A sum of squares for a Heisenberg magnet on an open chain of seven sites

Site i has spin sᵢ and spin vector Sᵢ (ħ = 1). Enclose the lowest eigenvalue E₀ of
  (a) H = 3S₁·S₂ + S₂·S₃ + 3S₃·S₄ + 3S₄·S₅ + S₅·S₆ + 3S₆·S₇, with all spins 1/2
  (b) H = S₁·S₂ + S₂·S₃ + S₃·S₄ + 5S₄·S₅ + 3S₅·S₆ + S₆·S₇, with all spins 1/2

Bounds are rounded outwards (lower ones down, upper ones up). Percentages come from the rounded numbers as printed.

(a) The aim is to write the energy as a constant plus squares A†A, whose means cannot be negative. Write [i j] for 4Sᵢ·Sⱼ. For spins ½, [i j]² = 3 − 2[i j] and [i j][j k] + [j k][i j] = 2[i k]. H is unchanged by the site permutation (1 7)(2 6)(3 5). Average the ground state over the group that this generates, and write ≃ between operators that then have equal means. Let K = 4H ≃ 6[1 2] + 2[2 3] + 6[3 4], and take
  A₁ = 3[1 3] + 2[2 3]
    A₁² = 39 − 18[1 3] + 12[1 2] − 8[2 3]
  A₂ = 9 + [5 6] + 3[6 7]
    A₂² = 111 + 16[5 6] + 36[6 7] + 6[5 7] ≃ 111 + 16[2 3] + 36[1 2] + 6[1 3]
  A₃ = 4 + [3 4] + [4 5]
    A₃² = 22 + 6[3 4] + 6[4 5] + 2[3 5] ≃ 22 + 12[3 4] + 2[3 5]
Let W = A₁² + 3A₂² + 10A₃², and compare it with the energy term by term:
operator | coefficient in W | in 20K
[1 2] | 12 + 3·36 = 120 | 120
[2 3] | −8 + 3·16 = 40 | 40
[3 4] | 10·12 = 120 | 120
[1 3] | −18 + 3·6 = 0 | 0
[3 5] | 10·2 = 20 | 0
1 | 39 + 3·111 + 10·22 = 592 | 0
So 20K ≃ W − 592 − 20[3 5]. As ⟨W⟩ ≥ 0 and each bracket is −3 or 1, 4E₀ ≥ (−592 − 20)/20 = −153/5 = −30.6.

For an upper bound, take the state with
  S₃ + S₅ (spin 1) and S₄ coupled to spin 1/2 up, with scalar product −1 and ⟨S₃ᶻ⟩ = ⟨S₅ᶻ⟩ = 1/3, ⟨S₄ᶻ⟩ = −1/6
  the singlets S₁·S₂ = S₆·S₇ = −3/4
In a group of sites at its largest spin p, Sᵢ acts as sᵢ/p times the group's spin, and an inner bond gives sᵢsⱼ. The moments follow from a rule: if spins p and q are coupled to total spin S with Sᶻ = S, the first has the mean z component [S(S+1) + p(p+1) − q(q+1)]/(2S + 2). A bond between separate factors of the state gives ⟨Sᵢᶻ⟩⟨Sⱼᶻ⟩. This gives ⟨H⟩ = 3·(−3/4) + 3·(−1/2) + 3·(−1/2) + 3·(−3/4) = −15/2 = −7.5.

Hence −7.65 ≤ E₀ ≤ −7.5, a gap of 2.0% of the trial energy's depth below the spectrum's mean (at 0). Numerically (uncertified) E₀ ≈ −7.5985, so the upper bound has 66% of the slack.

(b) Let K = 4H = [1 2] + [2 3] + [3 4] + 5[4 5] + 3[5 6] + [6 7], and take
  A₁ = 12 + [3 6] + 2[5 6] + 4[6 7]
    A₁² = 207 + 22[3 6] + 40[5 6] + 64[6 7] + 4[3 5] + 8[3 7] + 16[5 7]
  A₂ = 4 + [1 2] + [2 3]
    A₂² = 22 + 6[1 2] + 6[2 3] + 2[1 3]
  A₃ = 2[3 4] + 2[3 5] − [5 6]
    A₃² = 27 − 8[3 4] + 8[4 5] − 4[3 4][5 6] − 8[3 5] − 4[3 6] − 2[5 6]
  A₄ = 14 + [3 4] + 4[4 5] + 2[5 6]
    A₄² = 259 + 26[3 4] + 80[4 5] + 48[5 6] + 8[3 5] + 4[3 4][5 6] + 16[4 6]
Let W = A₁² + 15A₂² + 5A₃² + 5A₄²:
operator | in W | in 90K
[1 2] | 15·6 = 90 | 90
[2 3] | 15·6 = 90 | 90
[3 4] | 5·(−8) + 5·26 = 90 | 90
[4 5] | 5·8 + 5·80 = 440 | 450
[5 6] | 40 + 5·(−2) + 5·48 = 270 | 270
[6 7] | 64 | 90
[3 6] | 22 + 5·(−4) = 2 | 0
[3 5] | 4 + 5·(−8) + 5·8 = 4 | 0
[3 7] | 8 | 0
[5 7] | 16 | 0
[1 3] | 15·2 = 30 | 0
[3 4][5 6] | 5·(−4) + 5·4 = 0 | 0
[4 6] | 5·16 = 80 | 0
1 | 207 + 15·22 + 5·27 + 5·259 = 1967 | 0
So 90K = W − 1967 + 10[4 5] + 26[6 7] − 2[3 6] − 4[3 5] − 8[3 7] − 16[5 7] − 30[1 3] − 80[4 6]. Thus 4E₀ ≥ (−1967 − 30 − 78 − 2 − 4 − 8 − 16 − 30 − 80)/90 = −443/18 ≥ −24.6112.

For an upper bound, take 3a − b − 3c + d, where a = (1,2)(4,5)(6,7), b = (1,2)(4,7)(5,6), c = (2,3)(4,5)(6,7), d = (2,3)(4,7)(5,6) are products of singlets (↑↓ − ↓↑)/√2, with the free spin up. Between two of them, Sᵢ·Sⱼ is −3/4 or 3/4 times the overlap if their bonds link i to j in an odd or even number of steps, and otherwise 0. So
  ⟨a|H|a⟩ = (3/4)(−1 − 5 − 1) = −21/4
  ⟨a|b⟩ = −1/2, ⟨a|H|b⟩ = (−3/8)(−1 − 5 − 3 − 1) = 15/4
  ⟨a|c⟩ = −1/2, ⟨a|H|c⟩ = (−3/8)(−1 − 1 − 5 − 1) = 3
  ⟨a|d⟩ = 1/4, ⟨a|H|d⟩ = (3/16)(−1 − 1 − 5 − 3 − 1) = −33/16
  ⟨b|H|b⟩ = (3/4)(−1 − 3) = −3
  ⟨b|c⟩ = 1/4, ⟨b|H|c⟩ = (3/16)(−1 − 1 − 5 − 3 − 1) = −33/16
  ⟨b|d⟩ = −1/2, ⟨b|H|d⟩ = (−3/8)(−1 − 1 − 3) = 15/8
  ⟨c|H|c⟩ = (3/4)(−1 − 5 − 1) = −21/4
  ⟨c|d⟩ = −1/2, ⟨c|H|d⟩ = (−3/8)(−1 − 5 − 3 − 1) = 15/4
  ⟨d|H|d⟩ = (3/4)(−1 − 3) = −3
and ⟨H⟩ = [9·(−21/4) − 6·(15/4) − 18·3 + 6·(−33/16) − 3 + 6·(−33/16) − 2·(15/8) + 9·(−21/4) − 6·(15/4) − 3]/[9 − 6·(−1/2) − 18·(−1/2) + 6·(1/4) + 1 + 6·(1/4) − 2·(−1/2) + 9 − 6·(−1/2) + 1] = −76/13 ≤ −5.8461.

Hence −6.1528 ≤ E₀ ≤ −5.8461, a gap of 5.2% of the trial energy's depth below the spectrum's mean (at 0). Numerically E₀ ≈ −5.9099, so the lower bound has 79% of the slack.